Weighted clusters for the spin-1/2 Heisenberg model on the pendant-spin hexaboride net, J = (1, 1, 1)

Spins 1/2 sit on the infinite hexaboride net with one extra site hanging from every site. Its 3D cell has twelve sites (A1 to A6, B1 to B6), and A5(1,0,0) is A5 shifted by (1,0,0) cells. Each cell's 21 bonds form three symmetry classes:
class 1, J₁ = 1: A1–A2, A1–A3, A1–A4, A1–A6, A2–A3, A2–A4, A2–A5, A3–A5, A3–A6, A4–A5, A4–A6, A5–A6 (making octahedra)
class 2, J₂ = 1: A1–A5(1,0,0), A2–A6(0,−1,0), A3–A4(0,0,−1) (making dimers)
class 3, J₃ = 1: A1–B1, A2–B2, A3–B6, A4–B5, A5–B4, A6–B3 (to the pendant sites, making dimers)
H = Σ J Sᵢ·Sⱼ counts each bond once, with ħ = 1. Bound the ground-state energy per site, e.

Bounds are rounded outwards (lower ones down, upper ones up). Unless stated otherwise, gaps and percentages come from the printed numbers.

Let c₁, c₂, c₃ be the means of ⟨S·S⟩ over each class. Then e = c₁ + 0.25 c₂ + 0.5 c₃. Adding angular momenta shows c₁ + c₂ + c₃ ≥ −5/4 on a three-arm star (A1, A2, B1, A5(1,0,0)) and 3c₁ + c₃ ≥ −3/2 on a four-arm star (A1, A2, A3, A4, B1). Multiplying by 0.25 and 0.25 and summing gives e ≥ −0.6875.

Any state bounds e from above. These repeat a unit along the given cell vectors, perhaps with commuting or disjoint gates on top, so that interval arithmetic can evaluate them on the infinite lattice.
optimized unit | repeated by | e ≤
24 unentangled spins | (1,1,0) (1,0,1) (0,1,1) | −0.3125 + 10⁻⁶
24 spins with 42 commuting gates exp(−iθSᶻSᶻ), one a bond, in local axes | (1,1,0) (1,0,1) (0,1,1) | −0.4315
two 12-site clusters | (1,1,0) (1,0,1) (0,1,1) | −0.4488
two 12-site clusters joined by six 4-site gates | (1,1,0) (1,0,1) (0,1,1) | −0.4668

For Anderson's cluster bound, spread one cell's total couplings, 12 for c₁, 3 for c₂ and 6 for c₃, over the matching terms in a cluster, to make an operator W. Averaged over its symmetry copies, ⟨W⟩ = 12e in the ground state, so e ≥ λ/12 for its lowest eigenvalue λ. The weights can be tuned, and other terms added with weights that cancel over equivalent places, since neither changes that average. These are six of 42 clusters tried with tuned weights, each the best trade-off of bound and simplicity in its size range, except IV, picked as a weaker contrast:
I, a class-2 bond with four of its ten neighbours: A1, A5(1,0,0), B1, A2, A3, A4
II, A1 with its six neighbours and one further site: A1, A5(1,0,0), B1, B4(1,0,0), A2, A3, A4, A6
III, a class-1 triangle with eight of its nine neighbours: A1, A2, A4, A6, B2, A3, A5, B1, B5, A3(0,0,1), A5(1,0,0)
IV, a class-1 square with six of its ten neighbours and two further sites: A1, A2, A5, A6, A3, A4, B5, B6, A1(−1,0,0), A2(0,1,0), A5(1,0,0), A6(0,−1,0)
V, a class-1 triangle with its nine neighbours and one further site: A1, A2, A4, A6, B2, A3, A5, A6(0,−1,0), B1, B5, A3(0,0,1), A5(1,0,0), B3(0,−1,0)
VI, a class-1 bond with its eight neighbours and six further sites: A1, A2, A3, A4, A5, A6, B1, B2, A5(1,0,0), A6(0,−1,0), B5, B6, B3(0,−1,0), B4(1,0,0), A3(0,0,1), A4(0,0,−1)

The table has certified lower bounds on e, with the number of free weights in brackets. The gap is from a row's best bound to the best trial state's energy, relative to that energy's magnitude, 0.4668.
cluster | sites | bonds by class | equal weights | tuned weights | added pair terms | added four-site terms | gap | seconds
I | 6 | 5+1+1 | −0.6326 | −0.5270 (2) | −0.5269 (4) | −0.5191 (10) | 11% | <0.1
II | 8 | 8+1+2 | −0.6541 | −0.5087 (2) | −0.5087 (3) | none free | 9.0% | 0.2
III | 11 | 12+2+3 | −0.5356 | −0.5018 (7) | −0.5009 (19) | not run | 7.3% | 0.5
IV | 12 | 12+4+2 | −0.6293 | −0.6167 (1) | −0.6160 (3) | −0.6160 (23) | 32% | 0.9
V | 13 | 12+3+4 | −0.5318 | −0.4974 (9) | −0.4880 (29) | not run | 4.5% | 2
VI | 16 | 12+4+6 | −0.5266 | −0.4891 (7) | −0.4821 (28) | not run | 3.3% | 23
On VI, tuned weights close 63% of the gap from −0.5266 and added pair terms 12%. The 11 sites of III beat the 12 of IV by 0.1151.

Number the sites of VI from 1 to 16. Each row's terms share its weight evenly.
for | terms | equal weight | mean in a ground state of that W | tuned weight
c₁ | 1–2 | 1 | −0.132 | 1.9
c₁ | 1–3, 1–4, 2–3, 2–4 | 4 | −0.134 | 6
c₁ | 1–6, 2–5 | 2 | −0.252 | 1.9
c₁ | 3–5, 3–6, 4–5, 4–6 | 4 | −0.034 | 2.1
c₁ | 5–6 | 1 | −0.592 | 0.1
c₂ | 1–9, 2–10 | 1.5 | −0.154 | 2.1
c₂ | 3–16, 4–15 | 1.5 | −0.370 | 0.9
c₃ | 1–7, 2–8 | 2 | −0.562 | 3.7
c₃ | 3–12, 4–11 | 2 | −0.535 | 1.9
c₃ | 9–14, 10–13 | 2 | −0.718 | 0.4
Equal weights let c₁ be −0.592 on 5–6 but −0.034 on the equivalent 3–5. Tuning gives these two terms the weights 0.10 and 0.53, and both means become −0.141 in a mixture of the tuned W's lowest states. For total Sᶻ = 0, 1, 2, 3, 4, W's lowest levels are −5.8707, −5.8707, −5.8678, −5.6726, −5.4062, and no other sector goes below the least of them. With these rounded weights, interval Cholesky factorization proves W ≥ −5.8708, so e ≥ −0.4893. The table's −0.4891 comes from a separate certificate, with the weights tuned to seven decimals.

That optimum still tells apart operators that the lattice makes equivalent. Added terms equalize the sets (a), (b) and (c) in turn, each the best of up to four tried, using seven of the 21 further free weights.
set | added terms | mean just before its turn | weight
(a) | S·S on 1–10, 2–9 | 0.082 | −0.29
(a) | S·S on 1–15, 1–16, 2–15, 2–16 | 0.067 | −0.34
(a) | S·S on 3–9, 3–10, 4–9, 4–10 | 0.082 | −0.01
(a) | S·S on 5–10, 6–9 | 0.113 | 0.19
(a) | S·S on 5–15, 5–16, 6–15, 6–16 | 0.131 | 0.45
(b) | S·S on 3–15, 4–16 | −0.142 | 0.16
(b) | S·S on 5–9, 6–10 | −0.261 | −0.16
(c) | S·S on 1–14, 2–13 | 0.183 | −1.73
(c) | S·S on 7–9, 8–10 | 0.204 | 1.26
(c) | S·S on 11–15, 12–16 | 0.207 | 0.47
The ten earlier weights are now 1.83, 5.86, 1.8, 2.43, 0.08, 1.7, 1.3, 3.6, 2.27, 0.13. With this rounding, W ≥ −5.8047, so e ≥ −0.4838, a gain of 0.0055. With unrounded weights, the three steps bring 43.6%, 25.8% and 30.6% of the gain. The table's −0.4821 comes from a separate certificate, with all 28 free weights tuned to seven decimals.

The best lower bound is the table's entry for VI with added pair terms, whose certificate isn't printed. So −0.4821 ≤ e ≤ −0.4668, which is 0.1543 to 0.1696 below the unentangled state's −0.3125. Diagonalizing 12 sites with periods (1,0,0) (0,1,0) (0,0,1) gives an uncertified −0.4401, which the upper bound rules out for the infinite lattice.
uncertified mean | optimum of cluster VI | best trial state | difference × coefficient in e
c₁ | −0.1321 | −0.1158 | 0.0163
c₂ | −0.2568 | −0.1595 | 0.0243
c₃ | −0.5715 | −0.6223 | −0.0254
The last column adds up to 0.0152, which differs from cluster VI's gap of 0.0153 owing to rounding.

Retuning cluster V, without added terms, at other values of J₃ gives these bounds, beside its uncertified means:
J₃ | e ≥ | c₁ | c₂ | c₃
0.25 | −0.3339 | −0.19 | −0.45 | −0.27
0.5 | −0.3759 | −0.18 | −0.40 | −0.40
0.75 | −0.4315 | −0.16 | −0.34 | −0.49
1.25 | −0.5704 | −0.13 | −0.24 | −0.61
1.5 | −0.6486 | −0.12 | −0.20 | −0.64
2 | −0.8149 | −0.09 | −0.15 | −0.68
Used as a trial state at another J₃, the original ground state has energy e + (0.5 c₃)(J₃ − 1), which can't be below that row's bound. Since e ≤ −0.4668, J₃ = 2 gives c₃ ≥ (−0.8149 + 0.4668)/0.5 ≥ −0.697 and J₃ = 0.5 gives c₃ ≤ (−0.3759 + 0.4668)/(−0.25) ≤ −0.363.